Sums of squares for a spin-½ chain of period two with XIX, XZ and Z terms

Each cell n ∈ ℤ has two spins ½, with Pauli matrices (Xₙ, Yₙ, Zₙ) and (X′ₙ, Y′ₙ, Z′ₙ), and

H = Σₙ [−XₙXₙ₊₁ + 0.5 X′ₙZₙ₊₁ − 0.25 XₙZ′ₙ − 0.5 Z′ₙ].

Bound the ground-state energy per cell, e, by writing H as a constant plus squares.

Bounds are rounded outwards (lower ones down, upper ones up), but values after ≈ are rounded to the nearest. Gaps come from the printed numbers.

Term by term, e ≥ −2.25. Anticommuting terms do better: (−X₁X₂ + 0.5X′₁Z₂)² = 1.25, which leaves −0.5Z′₁ and −0.25X₁Z′₁, so e ≥ −0.5 − 0.25 − √1.25 ≥ −1.869.

A square A†A has a nonnegative mean, and a Pauli string's lies in [−1, 1]. Write ≃ for equality once summed over translates.
A = 3 + X′₁Z₂ − 3X₂X₃ has A†A = 19 + 6X′₁Z₂ − 18X₂X₃ ≃ 19 + 6X′₁Z₂ − 18X₁X₂.
B = 3 − 3Z′₁ + X′₁Z₂ has B†B = 19 − 18Z′₁ + 6X′₁Z₂.
The summand of H is then ≃ (1/18) A†A + (1/36) B†B − 19/12 − (1/4) X₁Z′₁, so e ≥ −19/12 − 1/4 = −11/6 ≈ −1.8333.

A better choice:
C = 11X′₁ + 11iY′₁ + 7Z₂ − 5X₁Z₂ has C†C = 316 − 70X₁ − 242Z′₁ + 154X′₁Z₂ − 110X₁X′₁Z₂.
D = 8 + 5X₁ − 12X₁Z′₁ + 2X′₁Z₂ has D†D = 237 + 80X₁ − 120Z′₁ − 192X₁Z′₁ + 32X′₁Z₂ + 20X₁X′₁Z₂.
E = 10 + 5X₁ − 6X₂ + 3X′₁Z₂ − 9X₁X₂ has E†E = 251 + 208X₁ − 210X₂ + 60X′₁Z₂ − 240X₁X₂ + 30X₁X′₁Z₂ ≃ 251 − 2X₁ + 60X′₁Z₂ − 240X₁X₂ + 30X₁X′₁Z₂.
The summand of H is then ≃ 0.00136 C†C + 0.0013 D†D + 0.00414 E†E − 1.777 − 0.00052 X₁ − 0.01488 Z′₁ − 0.0004 X₁Z′₁ + 0.00056 X′₁Z₂ − 0.0064 X₁X₂ − 0.0006 X₁X′₁Z₂, so e ≥ −1.80036, after subtracting the sizes of the leftover strings.

Matrix-product states of bond dimension χ give e ≤ −1.791789 (χ = 2 to 32). From its unrounded means, the best has ⟨C†C⟩ = 0.628, ⟨D†D⟩ = 2.29 and ⟨E†E⟩ = 0.763. With their weights these contribute 0.00085 + 0.00298 + 0.00316 = 0.00699 to its excess of about 0.00857 over −1.80036, and the leftover strings the rest. The best product state found has −1.750000, which puts the correlation energy at about 0.041789. Gaps to −1.791789 below are fractions of that.

A semidefinite program finds the best squares built from all strings, of limited length, in a window of sites (ordered 1, 1′, 2, …), with leftover terms of H bounded by their size:

most factors | most sites spanned | window | strings | e ≥ | gap | time
1 | 1 | 4 | 13 | −1.958 | 398% | 0.02 s
1 | 1 | 12 | 37 | −1.958 | 398% | 0.02 s
2 | 2 | 4 | 40 | −1.803 | 27% | 0.01 s
2 | 2 | 10 | 112 | −1.79215 | 0.86% | 0.04 s
2 | 3 | 6 | 100 | −1.791889 | 0.24% | 0.04 s
3 | 3 | 4 | 112 | −1.79277 | 2.3% | 0.03 s
3 | 3 | 6 | 208 | −1.791805 | 0.038% | 0.09 s
2 | 3 | 10 | 184 | −1.791880 | 0.22% | 0.07 s
3 | 3 | 8 | 304 | −1.791791 | 0.0048% | 0.2 s

So −1.791791 ≤ e ≤ −1.791789. The lower bound comes from the row (3, 3, 8), by a separate certificate that is not printed.

uncertified mean | best row's optimum | trial state
XₙXₙ₊₁ | 0.972 | 0.972
X′ₙZₙ₊₁ | −0.168 | −0.168
XₙZ′ₙ | 0.972 | 0.972
Z′ₙ | 0.986 | 0.986
Xₙ | 0.986 | 0.986
XₙX′ₙZₙ₊₁ | −0.164 | −0.164